Density-matrix conditions for a seven-site piece of the triangular lattice in the Hubbard model

The sites, with one orbital each, lie on a triangular grid:

 1   2   3
   4   5   6
         7

The 11 nearest-neighbour bonds are 1–2–3, 4–5–6–7, 1–4, 2–4, 2–5, 3–5, 3–6 and 5–7. The Hamiltonian is H = −Σ tᵢⱼhᵢⱼ + U Σ nᵢ↑nᵢ↓, where hᵢⱼ = Σσ (c†ᵢσ cⱼσ + h.c.) hops along a bond. The hopping tᵢⱼ is 2 on 2–3, and 1 on the other bonds, with U = 8.

We bound E₀, the lowest energy of this finite lattice model with seven electrons and any spin, by minimizing ⟨H⟩ under conditions that every two-electron density matrix obeys. The dual solutions are verified in interval arithmetic.

Bounds are rounded outwards (lower ones down, upper ones up, after a tiny safety margin that can shift even round values). Gaps, gains and their percentages come from the printed numbers.

The one-electron levels are −3.810, −1.514, −0.549, 0.558, 1, 1.795 and 2.520, so seven free electrons leave an open shell, with one in the orbital at 0.558. The best determinant found gives E₀ ≤ −2.699 and a Lanczos vector of spin 1/2 over 1225 determinants gives E₀ ≤ −3.667, a correlation energy of 0.968.

Averaged over spin rotations, the one- and two-electron density matrices have 665 distinct entries, which fix ⟨H⟩ and are tied by ⟨Σnᵢ⟩ = 7 and ⟨c†c(Σnᵢ − 7)⟩ = 0. Condition D asks for ⟨A†A⟩ ≥ 0 for every combination A of products cc, which gives blocks of 28 singlet and 21 triplet pairs. Alone, it lets all 21 electron pairs take the ground state of two electrons with the one-body terms divided by 6. That energy is at least −1.0439 for a singlet and −0.8875 for a triplet, so E₀ ≥ 21×(−1.0439) = −21.9219. This puts 6.04 electrons in one orbital.

Q does the same for c†c†, and G for c†c less a constant, with 49 charge and 49 spin operators. T1 and T2 ask for ⟨A†A + AA†⟩ ≥ 0 with A made of ccc or of c†cc, in which three-electron terms cancel; T2 has 343 spin-½ and 147 spin-3/2 operators.

conditions | largest block | seconds | E₀ ≥ | gap/correlation energy
DQ | 28 | 0.2 | −6.015 | 243%
DG | 49 | 0.4 | −4.436 | 79%
DQG | 49 | 0.4 | −4.314 | 67%
DQG + T1 | 112 | 0.9 | −3.919 | 26%
DQG + T2 terms within a bond | 73 | 0.5 | −4.228 | 58%
DQG + T2 terms on any two sites | 133 | 0.8 | −3.984 | 33%
DQG + T1 + T2 | 343 | 11 | −3.793 | 13%
DQG at Sᶻ = ½, without the spin average | 97 | 4.4 | −4.161 | 51%

The optima found violate the missing conditions by these lowest eigenvalues, for A with a unit vector of coefficients over distinct products of spin orbitals.

optimum | Q (singlet, triplet) | G (charge, spin) | T1 (spin ½, 3/2) | T2 (spin ½, 3/2)
D | −2.3, −2.3 | −3.6, −15 | −2.4, −2.4 | −15, −15
DQ | imposed | −0.48, −0.54 | −0.18, −0.15 | −0.61, −0.61
DG | −0.069, −0.013 | imposed | −0.14, −0.066 | −0.19, −0.11
DQG | imposed | imposed | −0.11, −0.056 | −0.14, −0.10
DQG + T1 | imposed | imposed | imposed | −0.021, −0.033

A most violated T2 operator at the DQG optimum has 1%, 57% and 42% of its weight on one, two and three sites. Of the 0.521 that T1 and T2 gain together, T1 alone brings 76% and T2 within bonds 17%. Taking one block out of DQG lowers its unrounded bound by 0.319 for G's spin block, 0.124 for D's singlets, 0.117 for Q's singlets and 0.101 for G's charge block, and by under 0.001 for Q's triplets or D's triplets. Some of the uncertified optimal moments compare with the trial state's as follows.

moment | DQ | DQG | all five | trial state
⟨n₁⟩ | 0.998 | 1.001 | 0.994 | 0.992
⟨n₂⟩ | 1.002 | 0.992 | 0.997 | 0.997
⟨n₃⟩ | 1.015 | 1.008 | 1.001 | 0.999
⟨n₄⟩ | 1.002 | 1.003 | 0.998 | 0.996
⟨n₅⟩ | 0.991 | 0.995 | 1.014 | 1.024
⟨n₁↑n₁↓⟩ | 0.033 | 0.036 | 0.029 | 0.027
⟨n₂↑n₂↓⟩ | 0.052 | 0.075 | 0.086 | 0.087
⟨n₃↑n₃↓⟩ | 0.057 | 0.082 | 0.086 | 0.087
⟨n₄↑n₄↓⟩ | 0.043 | 0.046 | 0.045 | 0.042
⟨n₅↑n₅↓⟩ | 0.036 | 0.049 | 0.058 | 0.056
⟨h₁₂⟩ | 0.390 | 0.483 | 0.333 | 0.241
⟨h₁₄⟩ | 1.137 | 0.694 | 0.713 | 0.761
⟨h₂₃⟩ | 1.347 | 1.135 | 1.285 | 1.363
⟨h₂₄⟩ | 0.299 | 0.347 | 0.253 | 0.220
⟨h₂₅⟩ | 0.325 | 0.365 | 0.267 | 0.248
⟨S₁·S₂⟩ | −0.124 | −0.170 | −0.080 | −0.003
⟨S₁·S₄⟩ | −1.077 | −0.391 | −0.472 | −0.541
⟨S₂·S₃⟩ | −1.079 | −0.444 | −0.532 | −0.575
⟨S₂·S₄⟩ | −0.050 | 0.005 | −0.008 | −0.011
natural occupation 3 | 1.711 | 1.448 | 1.448 | 1.439
natural occupation 4 | 0.792 | 0.934 | 0.940 | 0.991
natural occupation 5 | 0.467 | 0.601 | 0.626 | 0.575

As U varies, the first three rungs give these lower bounds.

U | best determinant | trial spin | E₀ ≤ | DQ | DG | DQG | last gap/correlation energy
−4 | −18.611 | 1/2 | −19.435 | −84.001 | −20.748 | −20.616 | 143%
1 | −9.491 | 1/2 | −9.574 | −9.819 | −9.636 | −9.620 | 55%
2 | −7.830 | 1/2 | −8.162 | −8.858 | −8.372 | −8.326 | 49%
4 | −5.079 | 1/2 | −5.984 | −7.550 | −6.528 | −6.437 | 50%
8 | −2.699 | 1/2 | −3.667 | −6.015 | −4.436 | −4.314 | 67%
16 | −1.370 | 1/2 | −1.999 | −4.417 | −2.633 | −2.535 | 85%